Building the Kantorovich potential of three electrons on 7 sites of a face-centred cubic lattice

A finite lattice model has three electrons, at most one per site. With coordinates in units of 1/√2, the sites are A (2,0,0), B (2,1,1), C (0,3,1), D (2,2,2), E (1,3,2), F (2,3,3), G (3,4,3). The Coulomb pair energy 60/r is rounded to w = 60, 35, 30, 23, 20, 17 at squared distances r² = 1, 3, 4, 7, 9, 13. The mean occupations are ρ = A 0.1, B 0.5, C 0.3, D 0.85, E 0.65, F 0.45, G 0.15. A plan is a mixture of configurations (lists of occupied sites) with these means, and V is the least mean repulsion of any plan. No quantum state with these occupations has less.

The pair energies are
   B  C  D  E  F  G
A 60 23 30 23 20 17
B    30 60 35 30 23
C       35 60 30 23
D          60 60 35
E             60 35
F                60

Given any potential u on the sites, call a configuration's repulsion minus its sum of u its net energy. If c is the lowest of the 35 net energies, averaging gives V ≥ c + Σ u_i ρ_i. Start from the Fermi–Amaldi potential, 2/3 of Σ_{j≠i} w_ij ρ_j, rounded: u = A 59, B 70, C 69, D 77, E 81, F 83, G 66. The lowest is ACF, with c = 73 − 59 − 69 − 83 = −138, so V ≥ −138 + 226.95 = 88.95.

If every lowest configuration has at most k electrons in a set S, but ρ(S) > k, raising u on S by δ gains δ(ρ(S) − k), until a fuller configuration ties. Each step scans many sets for an S with a large gain. It lists the configurations that are lowest, then one that ties with them soonest and its present net energy.
1. S = DEF has ρ = 1.95 but gets 1 from ACF. AEF has 2 there, at 103 − 59 − 81 − 83 = −120, so δ = 18. Now u = (59, 70, 69, 95, 99, 101, 66), c = −156, V ≥ 106.05.
2. S = CDE has ρ = 1.8 but gets 1 from ACF, AEF. ADE has 2 there, at 113 − 59 − 95 − 99 = −140, so δ = 16. Now u = (59, 70, 85, 111, 115, 101, 66), c = −172, V ≥ 118.85.
3. S = BD has ρ = 1.35 but gets at most 1 from ACF, ADE, AEF, CDF. BCD has 2 there, at 125 − 70 − 85 − 111 = −141, so δ = 31. Now u = (59, 101, 85, 142, 115, 101, 66), c = −203, V ≥ 129.7.
4. S = EFG has ρ = 1.25 but gets at most 1 from ADE, BCD, BDE, CDF. DEG has 2 there, at 130 − 142 − 115 − 66 = −193, so δ = 10. Now u = (59, 101, 85, 142, 125, 111, 76), c = −213, V ≥ 132.2.
5. S = ABDFG has ρ = 2.05 but gets 2 from ADE, BDE, CDF, DEG. BDF has 3 there, at 150 − 101 − 142 − 111 = −204, so δ = 9. Now u = (68, 110, 85, 151, 125, 120, 85), c = −231, V ≥ 132.65.
6. S = ABCG has ρ = 1.05 but gets 1 from ADE, BDE, BDF, CDF, DEG. BDG has 2 there, at 118 − 110 − 151 − 85 = −228, so δ = 3. Now u = (71, 113, 88, 151, 125, 120, 88), c = −234, V ≥ 132.8.
7. S = ABCEFG has ρ = 2.15 but gets 2 from ADE, BDE, BDF, BDG, CDF, CDG, DEG. BEF has 3 there, at 125 − 113 − 125 − 120 = −233, so δ = 1. Now u = (72, 114, 89, 151, 126, 121, 89), c = −236, V ≥ 132.95.

The lowest configurations can now be mixed into ρ, and such a plan attains the bound:
probability | configuration | repulsion | sum of u
0.3 | BDE | 60 + 35 + 60 = 155 | 391
0.25 | CDF | 35 + 30 + 60 = 125 | 361
0.15 | BEF | 35 + 30 + 60 = 125 | 361
0.1 | ADE | 30 + 23 + 60 = 113 | 349
0.1 | DEG | 60 + 35 + 35 = 130 | 366
0.05 | BDF | 60 + 30 + 60 = 150 | 386
0.05 | CDG | 35 + 23 + 35 = 93 | 329
Hence V = 0.3·155 + 0.25·125 + 0.15·125 + 0.1·113 + 0.1·130 + 0.05·150 + 0.05·93 = 132.95, which is 37.08 below the mean field, Σ_{i<j} w_ij ρ_i ρ_j ≈ 170.03. Relative to that 37.08, the gap was 119% initially, 38% after step 2, 2.0% after step 4 and 0.40% after step 6.